The first gap of a non-separable three-dimensional optical lattice, without searching the zone

An atom in the infinite continuum has H = −(∂x² + ∂y² + 0.75∂z²) + V, of period 2π in each coordinate, with

V = −C₁ − 0.8 C₂ − 0.6 C₃ − 0.4 C₄ + 0.2 C₅ − 0.4 C₆ + 0.2 C₇
C₁ = cos x
C₂ = cos y
C₃ = cos z
C₄ = cos 2y
C₅ = cos 2x cos y
C₆ = cos x cos y cos z
C₇ = cos x cos y cos 2z

All quantities are dimensionless, and Eₙ(k) is the nth Bloch level. Bound Δ = min E₂(k) − max E₁(k).

Bounds are rounded outwards (lower ones down, upper ones up). Percentages and bounds on Δ come from the printed numbers.

First compare with separable potentials. For factors in [−1, 1], a product falls short of 1 by at most the sum of their shortfalls, and is at most the mean of their squares. Both bounds are exact at the origin:

−1 + cos 2x + cos y ≤ C₅ ≤ 1/2 + (1/4) cos 4x + (1/4) cos 2y
−2 + cos x + cos y + cos z ≤ C₆ ≤ 1/2 + (1/6) cos 2x + (1/6) cos 2y + (1/6) cos 2z
−2 + cos x + cos y + cos 2z ≤ C₇ ≤ 1/2 + (1/6) cos 2x + (1/6) cos 2y + (1/6) cos 4z
V ≥ V₋ = −0.8 − 0.8 cos x + (2/15) cos 2x − 0.4 cos y − (7/15) cos 2y − 0.6 cos z + (2/15) cos 2z
V ≤ V₊ = 1 − 1.4 cos x + (1/30) cos 2x + 0.05 cos 4x − 1.2 cos y − (19/60) cos 2y − cos z + (1/30) cos 4z

Their bands are sums of one-dimensional bands, whose edges are periodic or antiperiodic levels. Leaving out the constants:

axis | V₋: band 1 starts above | V₋: band 2 starts above | V₊: band 1 ends below
x | −0.246 | 0.523 | −0.616
y | −0.129 | 0.440 | −0.569
z | −0.181 | 0.384 | −0.433

So E₁ ≤ 1 − 0.616 − 0.569 − 0.433 = −0.618 and, exciting along z, E₂ ≥ −0.8 − 0.246 − 0.129 + 0.384 = −0.791. These bounds overlap, so they don't decide whether there is a gap.

Next put walls at x, y, z = ±π. Every Bloch state is allowed by free (Neumann) walls, and every state within hard (Dirichlet) walls obeys any Bloch condition. So at all k, E₂ is at least the second free level N₂, and E₁ at most the first hard level D₁. The box's states separate by parity. Term by term V ≥ −(1×1 + 0.8×1 + 0.6×1 + 0.4×1 + 0.2×1 + 0.4×1 + 0.2×1) = −3.6, and subdividing the cell proves V ≥ v = −2.81.

The factor cosⁿ(x/2) vanishes on the walls, and has ⟨−∂x²⟩ = n²/(8n − 4) and ⟨cos hx⟩ = n!²/[(n − h)!(n + h)!]. The product with n = 2, 3 and 2 has kinetic energy 1/3 + 9/20 + 1/4, and ⟨C₁⟩ = 2/3, ⟨C₂⟩ = 3/4, ⟨C₃⟩ = 2/3, ⟨C₄⟩ = 3/10, ⟨C₅⟩ = 1/8, ⟨C₆⟩ = 1/3 and ⟨C₇⟩ = 1/12. So D₁ ≤ −0.845, which with the bound from V₋ gives Δ ≥ 0.054.

N₂ is the least of the second all-even free level and the other parities' lowest ones.

In large bases of sines and cosines, Ritz's method and a Schur complement, with V ≥ −2.81 on the omitted functions, give:

walls | first function | its energy | lowest level | second level
free | 1 | 0 | [−0.973, −0.972] | [0.270, 0.271]
free | sin(z/2) | 0.4875 | [−0.27822, −0.27821] | –
free | sin(y/2) | 0.65 | [0.063, 0.064] | –
free | sin(x/2) | 0.75 | [0.035, 0.036] | –
free | sin(y/2) sin(z/2) | 1.1375 | [0.611, 0.612] | –
free | sin(x/2) sin(z/2) | 1.2375 | [0.623, 0.624] | –
free | sin(x/2) sin(y/2) | 1.4 | [1.011, 1.012] | –
free | sin(x/2) sin(y/2) sin(z/2) | 1.9375 | [1.639, 1.640] | –
hard | cos(x/2) cos(y/2) cos(z/2) | −0.5625 | [−0.89484, −0.89483] | –

So N₂ ≥ −0.27822, from the sin(z/2) level, D₁ ≤ −0.89483, and Δ ≥ 0.61661. Conversely, E₂ ≤ −0.27821 at k = (0, 0, 1/2) and E₁ ≥ −0.89484 at (1/2, 1/2, 1/2), so Δ ≤ 0.61663. Reflected in the walls, a box's states are Bloch states, and here the walls lose nothing within the precision. Smaller bases, with at least one function for each level, fall short of that upper bound on Δ as follows.

kinetic energy up to | free functions | N₂ ≥ | D₁ ≤ | Δ ≥ | relative shortfall | time
1 | 13 | −1.98 | −0.56 | −1.42 | 330% | 41 ms
2.5 | 36 | −0.75 | −0.61 | −0.14 | 123% | 0.1 s
5 | 88 | −0.295 | −0.879 | 0.584 | 5.3% | 45 ms
10 | 213 | −0.27844 | −0.89435 | 0.61591 | 0.12% | 61 ms
20 | 548 | −0.27822 | −0.89482 | 0.61660 | 0.0049% | 0.1 s

Moving one pair of walls to 0 and 2π gives N₂ ≥ −0.946 and D₁ ≤ 0.106 for x; N₂ ≥ −0.945 and D₁ ≤ 0.141 for y; N₂ ≥ −0.948 and D₁ ≤ −0.204 for z. Each of these fails to separate the bands.